Three protons and three neutrons in the 0f7/2 shell with a delta force: bounds on the lowest I = 13, T = 0 level

Three protons and three neutrons occupy one j = 7/2 orbit, a finite basis of 16 states, as in the simplest model of ⁴⁶V on a ⁴⁰Ca core. In MeV,
H = −2 n₀ − 0.52 n₁ − 0.48 n₂ − 0.25 n₃ − 0.23 n₄ − 0.23 n₅ − 0.12 n₆ − 0.41 n₇,
where n_J counts the pairs of angular momentum J = 0, …, 7 (isospin 1 for even J, 0 for odd). The pair energies are those of an attractive contact force whose spin-triplet strength is 0.5 times its singlet strength, scaled and rounded. Bound E, the lowest of the two levels with total spin I = 13 and isospin T = 0.

Bounds are rounded outwards (lower ones down, upper ones up), and the certificate's collected terms down. Gaps and percentages come from the printed numbers.

⟨H⟩ depends only on the mean n_J ≥ 0, so minimizing it under any conditions that every state obeys bounds E from below. There are 6·5/2 = 15 pairs, so E ≥ 15·(−2) = −30. Written as a sum over pairs, T² fixes Y = n₀ + n₂ + n₄ + n₆ at T(T + 1)/2 + 3·6·4/8 = 9. Likewise I² fixes X = 2 n₁ + 6 n₂ + 12 n₃ + 20 n₄ + 30 n₅ + 42 n₆ + 56 n₇ at I(I + 1) + 6·4·j(j + 1) = 182 + 378 = 560. These sum rules give −10.44, at n₀ = 11/3, n₆ = 16/3 and n₇ = 6.

The square of the rank-k multipole operator (k = 2, …, 7) can't be negative. Recoupled into pairs, it is G_k = 6 + 2 Σ R_k(J) n_J ≥ 0, with R_k(J) = −8(−1)^J{7/2 7/2 J; 7/2 7/2 k} (a 6j symbol). The isovector one (k ≥ 1) is G′_k = 18 + 2 (Σ_(J even) − 3 Σ_(J odd)) R_k(J) n_J ≥ 0. The SO(5) quasi-spin Casimir gives n₀ = [(6 − v)(16 − v)/4 + t(t + 1)]/8 at seniority v and reduced isospin t. State counting allows (v, t) = (6, 0), so n₀ = 0.

Of these 14 inequalities the minimum violates six. Each step imposes the violated one that raises the bound most. Only the closest runners-up are named, and bounds come from the unrounded minima.
1. Imposing n₀ ≤ 0 gives E ≥ −5.08, at n₂ = 77/18, n₆ = 85/18 and n₇ = 6. In its place, G′₁ (which was −14) would give −8.12, G₃ (which was −4.3) would give −8.89 and G₅ (which was −2.5) would give −9.34.
2. G′₁ = 18 − (126 n₀ − 354 n₁ + 102 n₂ − 234 n₃ + 46 n₄ − 18 n₅ − 42 n₆ + 294 n₇)/63 is −124/9 there. Imposing G′₁ ≥ 0 gives E ≥ −4.65, at n₁ ≈ 1.00, n₂ = 133/48, n₆ = 299/48 and n₇ ≈ 5.00.
3. G′₂ = 18 + (210 n₀ − 510 n₁ + 98 n₂ − 30 n₃ − 70 n₄ + 330 n₅ − 70 n₆ − 294 n₇)/105 is −2.4 there. Imposing G′₂ ≥ 0 gives E ≥ −4.57, at n₁ ≈ 0.836, n₂ = 133/48, n₅ ≈ 0.351, n₆ = 299/48 and n₇ ≈ 4.81.
Now all 14 hold. For a certificate, subtract the conditions with rounded multipliers, collect terms, and give all 15 pairs the lowest coefficient:
H ≥ H − 1.49 (−n₀) − 0.0423 G′₁ − 0.0336 G′₂ − 0.116 (Y − 9) − 0.00881 (X − 560)
≥ 4.6114 − 0.6086 n₀ − 0.6122 n₁ − 0.6118 n₂ − 0.5033 n₃ − 0.4690 n₄ − 0.6120 n₅ − 0.6119 n₆ − 0.6119 n₇
≥ 4.6114 − 15·0.6122 ≥ −4.58. The unrounded certificate, which isn't printed, proves the stronger −4.57.
Leaving out one group at a time, the linear program falls to −6.88 without seniority and to −5.08 without the G′_k, and can spare the even-rank G_k or the odd-rank G_k.

Trial states in this sector bound E from above. The best I = 13, T = 0 vector in 5 determinants (4 ms), with n_J ≈ 0, 0.23, 1.22, 0.52, 1.91, 1.25, 5.86, 4.00, gives E ≤ −3.90. (A state of greatest G₂ does as well, to two decimals.) The best vector's excess of 0.68 MeV over −4.58 comes from the certificate's terms (multiplier times value in the unrounded state), led by 0.1432·1.91 for n₄ (40%), 0.0336·5.44 for G′₂ (27%), 0.0423·3.46 for G′₁ (22%) and 0.1089·0.523 for n₃ (8%). The other 3% is rounding and smaller terms.

For O of the form a†a†a† (T1) or a†a†a (T2), the three-body terms of O†O + OO† ≥ 0 cancel, which leaves 37 matrix conditions on the n_J, of size ≤ 8. Step 3 violates 16, above all T2 at rank 1/2 and isospin 1/2. That one implies −99 n₀ − 66 n₁ + 5 n₂ + 101 n₃ + 136 n₄ + 12 n₅ − 72 n₆ + 52 n₇ ≥ 0, where step 3 has −235, and this cut alone gives −4.37. With all 37, a minimum (uncertified) has n_J ≈ 0.00, 0.33, 1.58, 0.39, 1.39, 1.19, 6.02, 4.08.
conditions | E ≥ | gap | time
sum rules | −10.44 | 348% | <1 ms
linear program | −4.57 | 36% | <1 ms
+ T1 | −4.39 | 26% | 20 ms
+ T2 | −4.03 | 6.9% | 40 ms
Gaps to the upper bound are shares of the 1.88 MeV spread of the pair energies. So −4.03 ≤ E ≤ −3.90 MeV, with the lower bound from the T2 row, whose own certificate isn't printed.

For 6 nucleons and I = 13, each isospin has its own value of Y, and so its own two lower bounds and upper bound:
T | levels | linear program | + T1, T2 | E ≤
0 | 2 | −4.57 | −4.03 | −3.90
1 | 1 | −4.40 | −3.83 | −3.48
This proves that T = 0 lies lowest, by at least 0.07 MeV.